The transverse-field Ising model on an 11-site fragment of the face-centred cubic lattice, at Γ = 1

With Pauli matrices on 11 sites, H = C − Γ Σ Xᵢ and C = Σ J ZᵢZⱼ over 21 bonds:
J = 1 on the path 7–8–…–11, 1–2, 1–4, 1–5, 1–6, 2–3, 2–5, 2–6, 3–6, 4–5, 4–7, 4–8, 5–6, 5–8, 7–9, 7–10, 8–10, 9–11
Bound the lowest energy E₀.

Bounds are rounded outwards (lower ones down, upper ones up), and the values g(b) are rounded down before they are summed. Errors come from the printed bounds.

C is least, −11, in 2 configurations, such as {2,4,6,9,10} down, which frustrates 1–5, 2–6, 5–8, 7–8, 9–10. So −11 − 11×1 = −22 ≤ E₀ ≤ −11. Give each site half of its bonds' energy, of size at most ½Σ|J|. Xᵢ anticommutes with that, so E₀ ≥ −2×√(1² + 1²) − 7×√(1² + 2²) − 2×√(1² + 2.5²) ≥ −23.867. That ignores frustration. Sharing out only 0.3C, and bounding the rest by C's minimum, E₀ ≥ −0.7×11 − 2×√(1² + 0.3²) − 7×√(1² + 0.6²) − 2×√(1² + 0.75²) ≥ −20.452.

No off-diagonal element is positive, so E₀ ≥ min Hψ/ψ over configurations, for any ψ > 0 (Barta). Take ψ = r^(C/2) with r = 0.731. If flipping site i raises C by 2bᵢ, then Hψ/ψ = Σ g(bᵢ) with g(b) = −b/2 − 0.731ᵇ, which is at least −2.709 at b = 5, −2.286 at 4, −1.891 at 3, −1.535 at 2, −1.231 at 1, −1 at 0, −0.868 at −1, −0.872 at −2, −1.061 at −3, −1.503 at −4, −2.291 at −5. The worst configuration at each value of C:
C | configurations | down spins of the worst | Hψ/ψ
−11 | 2 | {2,4,6,9,10} | g(4) + 8g(2) + 2g(1) ≥ −17.028
−9 | 28 | {2,4,5,6,9,10} | g(4) + g(3) + 6g(2) + 2g(0) + g(−1) ≥ −16.255
−7 | 44 | {2,4,6,9} | 2g(4) + 4g(2) + g(1) + 2g(0) + g(−1) + g(−2) ≥ −15.683
−5 | 336 | {1,3,5,7} | g(4) + g(3) + 5g(2) + g(−1) + 3g(−2) ≥ −15.336
−3 | 352 | {3,4,9,10} | g(4) + 5g(2) + g(1) + 3g(−2) + g(−3) ≥ −14.869
−1 | 396 | {1,2,4,5,6,9,10} | g(3) + 5g(2) + g(0) + 2g(−2) + g(−3) + g(−4) ≥ −14.874
1 | 332 | {2,4,6} | g(4) + 4g(2) + g(1) + 2g(−2) + g(−3) + 2g(−4) ≥ −15.468
3 | 160 | {1,3,5} | g(3) + 4g(2) + g(0) + g(−2) + g(−3) + 3g(−4) ≥ −15.473
5 | 188 | {3,9,10} | 4g(2) + g(0) + g(−1) + 2g(−2) + 2g(−4) + g(−5) ≥ −15.049
7 | 84 | {3,5} | g(5) + g(2) + 2g(0) + 3g(−2) + g(−3) + 3g(−4) ≥ −14.43
9 | 68 | {2,6} | 3g(2) + g(0) + g(−1) + g(−2) + 4g(−4) + g(−5) ≥ −15.648
11 | 16 | {5} | g(5) + 6g(−2) + g(−3) + 3g(−4) ≥ −13.511
13 | 32 | {1,2,4…10} | 2g(2) + 4g(−2) + 3g(−4) + 2g(−5) ≥ −15.649
15 | 4 | {1,2,3,5,6} | g(0) + g(−1) + 3g(−2) + g(−3) + 5g(−4) ≥ −13.06
17 | 4 | {3} | g(2) + 3g(−2) + 5g(−4) + 2g(−5) ≥ −16.248
21 | 2 | {} | 2g(−2) + 7g(−4) + 2g(−5) ≥ −16.847
So Barta's bound is E₀ ≥ −17.028.

The eigenvector certifies −14.55880 ≤ E₀ ≤ −14.55879. It has mean X ≈ 0.69, and weight ≈ 0.16 on the 2 minima of C. Optimized Barta and Rayleigh bounds, with sizes counted after symmetry, and errors from that upper end relative to the 3.55879 that it gains below −11:
  log ψ ∝ C (1 parameter): −17.011 (69%) and −14.199 (10%)
  a weight per bond (8 parameters): −15.530 (27%) and −14.374 (5.2%)
  + ZᵢZⱼ at distance 2 (14 parameters, 0.2 s): −14.977 (12%) and −14.519 (1.1%)
  + all ZᵢZⱼ (21 parameters, 0.1 s): −14.860 (8.5%) and −14.544 (0.42%)
  + any function of each bᵢ (30 parameters, 0.2 s): −14.728 (4.8%) and −14.5497 (0.26%)
Minimizing ⟨H⟩ subject only to ⟨O†O⟩ ≥ 0 needs no enumeration. It gives −15.096 (15%; 68 moments) with O spanned by 1 and single Paulis, −15.079 (15%; 162 moments) with bond ZZ too and −14.602 (1.2%; 1011 moments, 2 s) with all bond strings.

The two simple lower bounds at other fields, each retuned, with wC shared out among the sites and the rest bounded by C's minimum:
Γ | w | anticommutation ≥ | r | Barta ≥ | E₀ ≤
0.25 | 0.1 | −13.39 | 0.542 | −11.89 | −11.19
3 | 0.95 | −39.36 | 0.8685 | −36.03 | −34.38
10 | 1 | −112.11 | 0.9535 | −111.07 | −110.48